Two proposed lower bounds for masses 3/2, 1 and ∞ and charges −1, −1 and 3/2

In the 3D continuum (ħ = 1), three particles with masses 3/2, 1 and ∞ and charges −1, −1 and 3/2 have
H = p₁²/3 + p₂²/2 + 1/r₁₂ − 3/(2r₁₃) − 3/(2r₂₃).
E is the bottom of the spectrum, with particle 3 fixed.
Test these claims.
(a) Particle 1 has at least −27/16, and screens particle 2's attraction from 3/2 to 1/2, so E ≥ −27/16 − 1·(1/2)²/2.
(b) In the bare ground state ⟨r₁₂⟩ = 463/375, so Cauchy–Schwarz bounds 1/r₁₂ by 1/(463/375) times its projector, and E ≥ −45/16 + 1/(463/375).

Final and intermediate bounds are rounded outwards (lower ones down, upper ones up) unless marked otherwise, with their coefficients rounded in the safe direction. Gaps come from the printed bounds.

1. A trial state. Any state's mean energy bounds E from above. Put r₁₂ = x + y, r₁₃ = x + z, r₂₃ = y + z, with volume r₁₂r₁₃r₂₃ dx dy dz. For the weight exp(−αx − βy − γz), let Π = αβγ. In units of 1/Π³, the overlap (the integral of 1) is 2(α + β + γ)(αβ + αγ + βγ) − 4Π, and the integral of 1/r₁₂ is 2α²β² + (α + β + γ)Π. By parts, ψ = e^(−F) has ⟨p²⟩ = ⟨∇²F⟩/2. Take ψ = exp(r₁₂/2 − 4r₁₃ − 2r₂₃).
ψ² has (α, β, γ) = (7, 3, 12), Π = 252 and overlap 2·22·141 − 4·252 = 5196. 1/r₁₂ gives 2·21² + 5544 = 6426, 1/r₁₃ gives 2·84² + 5544 = 19656 and 1/r₂₃ gives 2·36² + 5544 = 8136.
Then p₁² gives −(1/2)·6426 + 4·19656 = 75411 and p₂² gives −(1/2)·6426 + 2·8136 = 13059. The kinetic energy is (1/3)·75411 + (1/2)·13059 = 63333/2 and the net attraction is −6426 + (3/2)·19656 + (3/2)·8136 = 35262.
Multiplying the exponents by λ gives ⟨H⟩ ≤ 6.0944λ² − 6.7863λ. At λ ≈ 0.5568, E ≤ −6.7863²/(4·6.0944) ≤ −1.889.

2. A bound that holds. Without 1/r₁₂ the ground state is exp(−9r₁₃/4 − 3r₂₃/2), at −27/16 − 9/8 = −45/16, and the next level is 27/32 higher. The bare ground state has ⟨r₁₂⟩ = 3/(9/2) + 3/3 − (3·(9/4)² + 7·(9/4)·(3/2) + 3·(3/2)²)/(2·(15/4)³) = 463/375, so by Cauchy–Schwarz 1/r₁₂ is at least 1/(463/375) times its projector. That lifts this one state and leaves the next level where it is.
E ≥ −45/16 + min(1/(463/375), 27/32) ≥ −2.003.

3. The claims.
(a) comes to −1.813 (rounded down), and is false: the trial state lies at least 0.076 below it. By Newton's theorem 1/r₂₃ is the most that a spherical cloud can repel, so this is an upper bound.
(b) comes to −2.003 (rounded down), and is sound. States orthogonal to the bare one get no repulsion from the projector, and start 27/32 higher, which is at least 1/(463/375) ≈ 0.8099.

Result: −2.003 ≤ E ≤ −1.889. Relative to the trial state's total binding, 1.889, the gaps are 6.0% (Bazley) and 6.0% (claim (b)).